Temple's bound by hand for the lowest Pᵉ level of charges −2, −1, +6 with masses 3, 1, ∞

Particles 1, 2 and 3 have charges −2, −1, +6 and masses 3, 1, ∞, and move in continuous space. With ħ = 1,
H = p₁²/6 + p₂²/2 − 12/r₁ − 6/r₂ + 2/r₁₂,
where r₁ and r₂ are measured from particle 3.
The Pᵉ sector has L = 1 and even parity. It has no s orbitals, so its continuum starts at E∞ = −54, the 2p energy of the pair (1, 3). Enclose its lowest level E₁ with a single exponential, relative to the binding energy B = E∞ − E₁.

Bounds are rounded outwards (lower ones down, upper ones up). Gaps and the final percentages come from the printed numbers.

The next level. Removing the positive term 2/r₁₂ lowers the first levels to −58.5 (2p2p), −56 (2p3p), −55.125 (2p4p) and −54.72 (2p5p). On 2p2p, 2p3p and 2p4p, r₁₂ has the matrix D ≈ [0.8470, −0.2916, −0.1215; −0.2916, 2.089, −0.6250; −0.1215, −0.6250, 3.837], and by Cauchy–Schwarz 1/r₁₂ is at least the operator that is D⁻¹ on them and 0 elsewhere (Bazley's projection). Adding 2D⁻¹ to their energies gives [−55.982, 0.395, 0.144; 0.395, −54.932, 0.187; 0.144, 0.187, −54.569], with eigenvalues −56.118, −54.934 and −54.431. 2p5p and the higher states stay put, so, rounding down, E₂ ≥ −54.94. With no level in between, (H − E₁)(H + 54.94) ≥ 0, which is Temple's E₁ ≥ ⟨H⟩ − σ²/(−54.94 − ⟨H⟩) for a state with ⟨H⟩ < −54.94 and variance σ².

An uncorrelated function. Take φ = A exp(−18r₁ − 2r₂), with wⱼ = xⱼ + iyⱼ, A = w₁z₂ − z₁w₂ and θᵢ the angle at particle i:
Hφ/φ = −56 − 2/r₂ + 2/r₁₂.
Here ⟨1/r₂⟩ = 1 and ⟨1/r₁₂⟩ = 0.98829, so ⟨H⟩ ≈ −56.00000 − 2.00000 + 1.97658 = −56.02342, which rounds up to −56.0234. Also ⟨1/r₁₂²⟩ ≈ 1.2901, ⟨1/r₂²⟩ = 4/3 and ⟨1/(r₂r₁₂)⟩ = 1.2969. The covariances of 1/r₂ and 1/r₁₂ are
[0.33333, 0.30861; 0.30861, 0.31338].
Weighted by the coefficients in Hφ/φ, the diagonal gives 1.3333 + 1.2535 and the cross terms −2.4689, so σ² ≈ 0.1179. Subtracting 0.1179/1.0834 gives −56.1323 ≤ E₁ ≤ −56.0234.

A correlated function. Take φ = A exp(−18r₁ − 2r₂ + 0.05r₁₂):
Hφ/φ ≈ −56.00167 − 2/r₂ + 28/(15r₁₂) + 0.3 cos θ₁ + 0.1 cos θ₂.
Here ⟨1/r₂⟩ ≈ 0.97528, ⟨1/r₁₂⟩ ≈ 0.96384, ⟨cos θ₁⟩ ≈ 0.10987 and ⟨cos θ₂⟩ ≈ 0.98884, so ⟨H⟩ ≈ −56.00167 − 1.95056 + 1.79917 + 0.03296 + 0.09888 = −56.02122, which rounds up to −56.0212. The covariances of 1/r₂, 1/r₁₂, cos θ₁ and cos θ₂ are
[0.317, 0.294, 0.0327, −0.00901; 0.294, 0.298, −9.52e-4, −0.00857; 0.0327, −9.52e-4, 0.198, −9.52e-4; −0.00901, −0.00857, −9.52e-4, 6.73e-4].
Weighted by the coefficients in Hφ/φ, the diagonal gives 1.2680 + 1.0384 + 0.0178 + 0.000007 and the cross terms −2.2352, so σ² ≈ 0.0890. Subtracting 0.0890/1.0812 gives −56.1036 ≤ E₁ ≤ −56.0212.

For scale, a separate calculation with 111 Hylleraas terms gives −56.0259592 ≤ E₁ ≤ −56.0259548, whose upper end gives B ≈ 2.03. These are several choices of exp(−αr₁ − βr₂ + γr₁₂), some tuned on a coarse grid:
choice | α, β, γ | E₁ ≤ | σ² | E₁ ≥ | gap/B
hydrogenic | 18, 3, 0 | −55.5751 | 2.65 | −59.75 | 2.1
tuned for ⟨H⟩ at γ = 0 | 18, 2, 0 | −56.0234 | 0.1179 | −56.1323 | 0.054
tuned for Temple at γ = 0 | 18, 2, 0 | −56.0234 | 0.1179 | −56.1323 | 0.054
tuned for ⟨H⟩ | 18, 2, 0 | −56.0234 | 0.1179 | −56.1323 | 0.054
tuned for Temple | 18, 2, 0.05 | −56.0212 | 0.0890 | −56.1036 | 0.041
exact cusps | 18, 3, 0.75 | −55.9192 | 3.92 | −59.93 | 2.0

One more term, ψ = (1 + t f) A exp(−18r₁ − 2r₂ + 0.05r₁₂), with t chosen for the lower bound:
f | t | E₁ ≤ | σ² | E₁ ≥ | gap/B
r₂² | 0.09 | −55.98313 | 0.11963 | −56.0979 | 0.057
The table leaves out f = r₁₂, r₁₂², r₁r₂ cos θ₃, (r₁ − r₂)², r₁r₂, r₁, r₂ and (r₁₂ − r₂), each of which removes under 3% of the lower bound's error. For f = r₂², in Lehmann's form, E₁ ≥ −54.94 + ‖(H + 54.94)ψ‖²/⟨ψ|H + 54.94|ψ⟩ ≈ −54.94 − (1.2580 + 4.5708t + 4.6975t²)/(1.0812 + 4.0662t + 3.3995t²), which at t = 0.09 is at least −56.0979.

Measured from −56.0259548, that function's upper bound is 2.1% of B higher and its lower bound 3.5% lower, against 120% without repulsion. Bazley's small matrix itself gives E₁ ≥ −56.12, which is 4.6% lower.